Gap of an XYZ ferromagnet at its factorizing field on the square bilayer

Spins ½ sit on the square bilayer (each site has 4 in-plane bonds and 1 interlayer bond). H sums a term h over the bonds: P + 3Q on in-plane bonds and P + Q on interlayer bonds, where P projects on 3|↑↑⟩ − 5|↓↓⟩ and Q on the singlet. Bound the least nonzero level Δ in the limit of large tori.

All bounds are rounded outwards (lower ones down, upper ones up). The percentage width comes from the printed bounds.

In Pauli matrices, h = 1 − (33/34)XX′ − (9/17)YY′ − (1/2)ZZ′ − (2/17)(Z + Z′) on in-plane bonds and h = 1/2 − (8/17)XX′ − (1/34)YY′ − (2/17)(Z + Z′) on interlayer bonds. The two uniform products of |↑⟩ ± (√15/5)|↓⟩ have zero energy, and overlap by 1/4 per site.

Upper bounds. Call one ground state's spin 0 and the orthogonal spin 1. Then h on in-plane bonds gives 01 the energy 33/17 and 11 the energy 2/17, with amplitude −18/17 for 01 ↔ 10 and −√15/17 for 01 ↔ 11; h on interlayer bonds gives 01 the energy 16/17 and 11 the energy 2/17, with amplitude −1/17 for 01 ↔ 10 and −√15/17 for 01 ↔ 11. Waves of a few flips become orthogonal to both ground states on large tori. One flip spread evenly over all sites costs 4 × 15/17 + 1 × 15/17 = 75/17. The normalized uniform waves of one flip, two on in-plane bonds and two on interlayer bonds have the matrix [[75/17,−2√30/17,−√30/17], [−2√30/17,232/17,0], [−√30/17,0,266/17]], whose lowest level gives Δ ≤ 4.36. Bloch waves of all configurations within 1, 2 moves of one flip (7, 39 per cell, 0.05 s) give 4.36, 4.35, and 99.0% of the best one's weight is on single flips. Allowing up to 4 moves gains nothing in the first 3 digits.

Lower bounds come from H² ≥ γH. In H², products of disjoint bonds are ≥ 0, and adjacent ones obey {h,h′} ≥ −c(h + h′), with c set by the worse parity sector of three spins:
in-plane then in-plane, on ↓↑↑, ↑↓↑, ↑↑↓, ↓↓↓: h + h′ = [[60,−51,0,−15], [−51,102,−51,0], [0,−51,60,−15], [−15,0,−15,50]]/34, {h,h′} = [[459,−1530,1413,−570], [−1530,2601,−1530,765], [1413,−1530,459,−570], [−570,765,−570,625]]/578, c = 159/170
in-plane then interlayer, on ↓↑↑, ↑↓↑, ↑↑↓, ↓↓↓: h + h′ = [[60,−51,0,−15], [−51,68,−17,0], [0,−17,26,−15], [−15,0,−15,50]]/34, {h,h′} = [[459,−663,546,−570], [−663,867,−510,510], [546,−510,153,−315], [−570,510,−315,625]]/578, c = 0.4168 ≤ 0.417
Also h ≤ h² ≤ 3h on in-plane bonds and h² = h on interlayer bonds. So the weakest bonds, the in-plane ones, are left with γ = 1 − 6 × 159/170 − 2 × 0.417 ≈ −5.4, which proves nothing.

Knabe's argument squares the star of bonds at each site, which counts each adjacent pair once and each h² twice. The star of 5 has gap ≥ 0.926. Then the weakest bonds, the in-plane ones, are left with γ = 0.926 + 0.926 − 3 ≈ −1.1, which proves nothing.
The squares of bonds have gap ≥ 1.458 (a root of 289x³ − 4046x² + 13744x − 12336) or ≥ 1.395 (a root of 289x⁴ − 4046x³ + 18368x² − 33272x + 20560). Square each instead, correct the count of h², and pay c for the adjacent pairs left over. Then the weakest bonds, the in-plane ones, are left with γ = 2 × 1.458 + 1 × 1.395 − 6 − 2 × 159/170 ≈ −3.6, which proves nothing.

A semidefinite program instead splits H² − γH, sharing out its nearby products and each P and Q among clusters so that every cluster's operator is ≥ 0:
clusters added | shapes so far | unknown weights | Δ ≥ | seconds
three connected sites | 3 | 8 | fails (≈ −3.4) | 0.02
a site with its neighbours and all their mutual bonds | 4 | 15 | 0.842 | 0.07
loops of 4 sites | 6 | 26 | 2.22 | 0.1
all connected sets of 4 | 16 | 95 | 2.33 | 0.2
all connected sets of 5 | 51 | 533 | 3.40 | 1
two loops with a common bond, up to 7 sites | 55 | 598 | 3.99 | 2
Without the products of disjoint bonds, the last row would give 0.860.

So 3.99 ≤ Δ ≤ 4.35, a width of 8.3% of the upper bound.